Blume–Emery–Griffiths model on the pyrochlore lattice, with J₁, J₂, J₃′, K₁ and D

The infinite pyrochlore lattice has sites (0,0,0), (1,1,0), (1,0,1), (0,1,1), repeated with periods (2,2,0), (2,0,2) and (0,2,2), with metric R² = x² + y² + z². Each site has a spin S = 0 or ±1, and H = Σ J SᵢSⱼ + Σ K Sᵢ²Sⱼ² + Σ D Sᵢ², counting each pair once, with couplings labelled by symmetry class.

class | R² | example | pairs per site
1 | 2 | (0,0,0) to (1,1,0) | 3
2 | 6 | (0,0,0) to (2,−1,1) | 6
3′ | 8 | (0,0,0) to (2,2,0), a site at its midpoint | 3

Bound the ground-state energy per site, E₀, for (J₁, J₂, J₃′, K₁, D) = (8, 3, 5, 4, 2), (10, 2, 5, −10, 22) and (−4, 2, −1, −1, 4).

With spatial averages Q = ⟨S²⟩, C = ⟨SᵢSⱼ⟩ and X = ⟨Sᵢ²Sⱼ²⟩, the energy per site is E = 3J₁C₁ + 6J₂C₂ + 3J₃′C₃′ + 3K₁X₁ + DQ. An inequality that holds in every state of a small cluster can be averaged over all the cluster's symmetry images. That makes it a linear constraint on these moments in any configuration, periodic or not. Below, a, b, c, … are the values on a cluster's sites, in order, and brackets give the classes of their pairs. Each step adds a constraint that the last optimum violates, and minimizes E again. The steps were picked from a wider search, with the final certificate known.

For (8, 3, 5, 4, 2), E = 2Q + 24C₁ + 18C₂ + 15C₃′ + 12X₁. Term by term, E ≥ −57 at the moments (Q, C₁, C₂, C₃′, X₁) = (0, −1, −1, −1, 0).
On the pair a (0,0,0), b (1,1,0) [in class 1], ab + a²b² ≥ 0 in all 3² states, so L₁ = C₁ + X₁ ≥ 0. It was −1 at the last optimum; now linear programming gives E ≥ −45 at (0, −1, −1, −1, 1).
On (0,0,0), (2,2,0) [in class 3′], a² + b² + 2ab ≥ 0 in all 3² states, so L₂ = Q + C₃′ ≥ 0. It was −1; now E ≥ −43 at (1, −1, −1, −1, 1).
On the 5-site cluster a (2,1,−1), b (0,0,0), c (2,2,0), d (1,0,1), e (0,1,1), add these lines, whose means follow the arrows:
  a² + b² + c² + e² → 4Q
  2(ac + be) + bd + de → 6C₁
  2(ab + ce) + ad + cd → 6C₂
  2(ae + bc) → 4C₃′
Over 3⁵ states the least sum is 0, so L₃ = 2Q + 3C₁ + 3C₂ + 2C₃′ ≥ 0. It was −6; now E ≥ −13 at (1, 0, 0, −1, 0).
On (0,0,0), (1,1,0), (1,0,1) [all pairs in class 1], −a² − b² − c² + a²b² + a²c² + b²c² ≥ −1 in all 3³ states, so L₄ = 1 − 3Q + 3X₁ ≥ 0. It was −2; now E ≥ −9 at (1, −2/3, 2/3, −1, 2/3).
On the regular tetrahedron a (0,0,0), b (1,1,0), c (1,0,1), d (0,1,1), add:
  −2(a² + b² + c² + d²) → −8Q
  a²b² + a²c² + a²d² + b²c² + b²d² + c²d² → 6X₁
Over 3⁴ states the least sum is −3, so L₅ = 3 − 8Q + 6X₁ ≥ 0. It was −1; now E ≥ −8 at (1, −5/6, 5/6, −1, 5/6).
On a (2,1,−1), b (0,0,0), c (1,1,0), d (2,2,0), e (0,1,1), add:
  a² + b² + d² + e² → 4Q
  2(ad + be) + ac + bc + cd + ce → 8C₁
  2(ab + de) → 4C₂
  2(ae + bd) → 4C₃′
Over 3⁵ states the least sum is 0, so L₆ = Q + 2C₁ + C₂ + C₃′ ≥ 0. It was −5/6; now E ≥ −9/2 at (1/2, 0, 0, −1/2, 1/6).
The certificate is E + 9/2 = L₂ + 4L₃ + 3L₄ + (1/2)L₅ + 6L₆, in which no term is negative. From above, a search of periodic cells suggests S = −1 at (1,1,0), (0,1,1), (2,3,1), (1,3,2); S = +1 at (3,3,0), (1,5,0), (0,5,1), (0,3,3); otherwise S = 0, with periods (2,0,2), (2,4,−2), (−2,4,2) (16-site cell). Per cell SᵢSⱼ sums to 0 over 48, 0 over 96 and −24 over 48 pairs, which matches the optimum, so E₀ = −9/2.
Relative to the ordering energy (a uniformly random configuration’s energy minus this one’s), 20/3 + 9/2 = 67/6, the gap went 470%, 363%, 345%, 76%, 40%, 31%, 0, and dropping one constraint reopens it to 4.5% (L₂), 54% (L₃), 3.4% (L₄), 4.5% (L₅) or 31% (L₆). For general couplings the multipliers are 3J₃′ − J₁ − 2J₂ on L₂, 4J₂ − J₁ on L₃, 4K₁ + D − 3J₃′ on L₄, (3J₃′ − 3K₁ − D)/2 on L₅ and 3J₁ − 6J₂ on L₆. Varying J₃′ alone, the proof holds for 14/3 ≤ J₃′ ≤ 6.

For (10, 2, 5, −10, 22), E = 22Q + 30C₁ + 12C₂ + 15C₃′ − 30X₁. With L₁ to L₆, E ≥ −33 at (0, −1, 1, 1, 1).
On the sites of L₁, a² + b² − 2a²b² ≥ 0 in all 3² states, so L₇ = Q − X₁ ≥ 0. It was −1; now E ≥ −26 at (1, −1, 1, 0, 1).
On (0,0,0), (1,1,0), (2,2,0) [ab, bc in class 1; ac in 3′], a² + 2b² + c² + 2ab + 2ac + 2bc − a²b² − b²c² ≥ 0 in all 3³ states, so L₈ = 2Q + 2C₁ + C₃′ − X₁ ≥ 0. It was −1; now E ≥ −23 at (1, −1, 0, 1, 1).
The certificate is E + 23 = 12L₆ + 4L₇ + 3L₈ + 23(1 − X₁). Take S = −1 at (0,0,0), (1,1,0), (−2,2,0), (−1,3,0), (1,0,1), (0,1,1), (3,2,1), (2,3,1), (0,−2,2), (−2,0,2), (3,1,2), (1,3,2), (0,−1,3), (−1,0,3), (2,1,3), (1,2,3); otherwise S = +1, with periods (4,4,0), (4,0,4), (0,4,4) (32-site cell). Per cell SᵢSⱼ sums to 0 over 96, 0 over 192 and −96 over 96 pairs, and the moments are (1, 0, 0, −1, 1), so E₀ = −23.
Relative to the ordering energy, 4/3 + 23 = 73/3, the gap went 41%, 12%, 0, and dropping one constraint reopens it to 16% (L₆), 8.2% (L₇) or 12% (L₈). The simpler choice of S = −1 at (0,0,0), (3,3,0), (0,4,0), (1,5,0), (0,1,1), (3,2,1), (2,3,1), (1,2,3); otherwise S = +1, with periods (2,0,2), (2,4,−2), (−2,4,2) (16-site cell) has moments (1, −1/6, 1/6, −2/3, 1), so the certificate's nonzero term is L₆ = 1/6, and it lies 12·(1/6) = 2 above the lower bound.

For (−4, 2, −1, −1, 4), E = 4Q − 12C₁ + 12C₂ − 3C₃′ − 3X₁. With L₁ to L₈, E ≥ −27 at (0, 1, −1, 1, 0).
On the sites of L₁, the integer N = a−b has ⟨N⟩ = 0 and ⟨N²⟩ = 2Q − 2C₁, so N(N−1) ≥ 0 gives L₉ = Q − C₁ ≥ 0. It was −1; now E ≥ −26 at (1, 1, −1, 1, 1).
On (−1,−1,0), (0,0,0), (1,0,1) [ab, bc in 1; ac in 2], (2b−a−c)(2b−a−c−1) ≥ 0 gives L₁₀ = 3Q − 4C₁ + C₂ ≥ 0. It was −2; now E ≥ −20 at (1, 1/2, −1, 1, 1).
On (0,0,0), (2,2,0), (1,0,1) [ac in 1; bc in 2; ab in 3′], (b+c−2a)(b+c−2a−1) ≥ 0 gives L₁₁ = 3Q − 2C₁ + C₂ − 2C₃′ ≥ 0. It was −1; now E ≥ −37/2 at (1, 1/2, −1, 1/2, 1).
On (2,2,0), (1,0,1), (3,1,2) [all pairs in class 2], ab + ac + bc ≥ −1 in all 3³ states, so L₁₂ = 1 + 3C₂ ≥ 0. It was −2; now E ≥ −13 at (1, 2/3, −1/3, 2/3, 1).
On the sites of L₁₀, a² + 2b² + c² − 2ab + 2ac − 2bc − a²b² − b²c² ≥ 0 in all 3³ states, so L₁₃ = 2Q − 2C₁ + C₂ − X₁ ≥ 0. It was −2/3; now E ≥ −41/4 at (1, 5/12, −1/3, 11/12, 5/6).
On the sites of L₁, −a² − b² + a²b² ≥ −1 in all 3² states, so L₁₄ = 1 − 2Q + X₁ ≥ 0. It was −1/6; now E ≥ −10 at (1, 1/3, −1/3, 1, 1).
On the sites of L₁₁, a² + c² − ab − ac + bc − a²c² ≥ 0 in all 3³ states, so L₁₅ = 2Q − C₁ + C₂ − C₃′ − X₁ ≥ 0. It was −2/3; now E ≥ −8 at (1, 1/3, −1/3, 1/3, 1).
On a (3,0,−1), b (2,1,−1), c (0,0,0), d (1,1,0), e (2,2,0), f (2,−1,1), g (1,0,1), add:
  5(b² + g²) + 4d² + 2(c² + e²) + a² + f² → 20Q
  −3(ab + bd + be + cg + dg + fg) → −18C₁
  3(ad + ae + af + bc + cf + df + eg) → 21C₂
  −3ce → −3C₃′
  −(a²b² + f²g²) − 2(b²d² + b²e² + c²g² + d²g²) → −10X₁
Over 3⁷ states the least sum is −2, so L₁₆ = 2 + 20Q − 18C₁ + 21C₂ − 3C₃′ − 10X₁ ≥ 0. It was −2; now E ≥ −50/7 at (1, 3/7, −1/7, 3/7, 1).
The certificate is E + 50/7 = (9/7)L₁₃ + (30/7)L₁₄ + (12/7)L₁₅ + (3/7)L₁₆ + 2(1 − Q). Take S = +1 where x + y − z ≡ 0 mod 8; otherwise S = −1 (8-site cell). Per cell SᵢSⱼ sums to 12 over 24, 0 over 48 and 12 over 24 pairs, and the moments are (1, 1/2, 0, 1/2, 1), so −50/7 ≤ E₀ ≤ −13/2. The gap, (3/7)·(3/2) = 9/14, comes from L₁₆ = 3/2. The search did not close it.
Relative to the ordering energy, 4/3 + 13/2 = 47/6, the gap went 262%, 249%, 172%, 153%, 83%, 48%, 45%, 19%, 8.2%, and dropping one constraint widens it to 15% (L₁₃), 17% (L₁₄), 19% (L₁₅) or 19% (L₁₆). The simpler choice of S = −1 where x ≡ 0 mod 2; otherwise S = +1 (4-site cell) has moments (1, −1/3, −1/3, 1, 1), so the certificate's nonzero terms are L₁₃ = 4/3 and L₁₆ = 8, and it lies (9/7)·(4/3) + (3/7)·8 = 36/7 above the lower bound.

The searches whose results were kept took 0.3 s.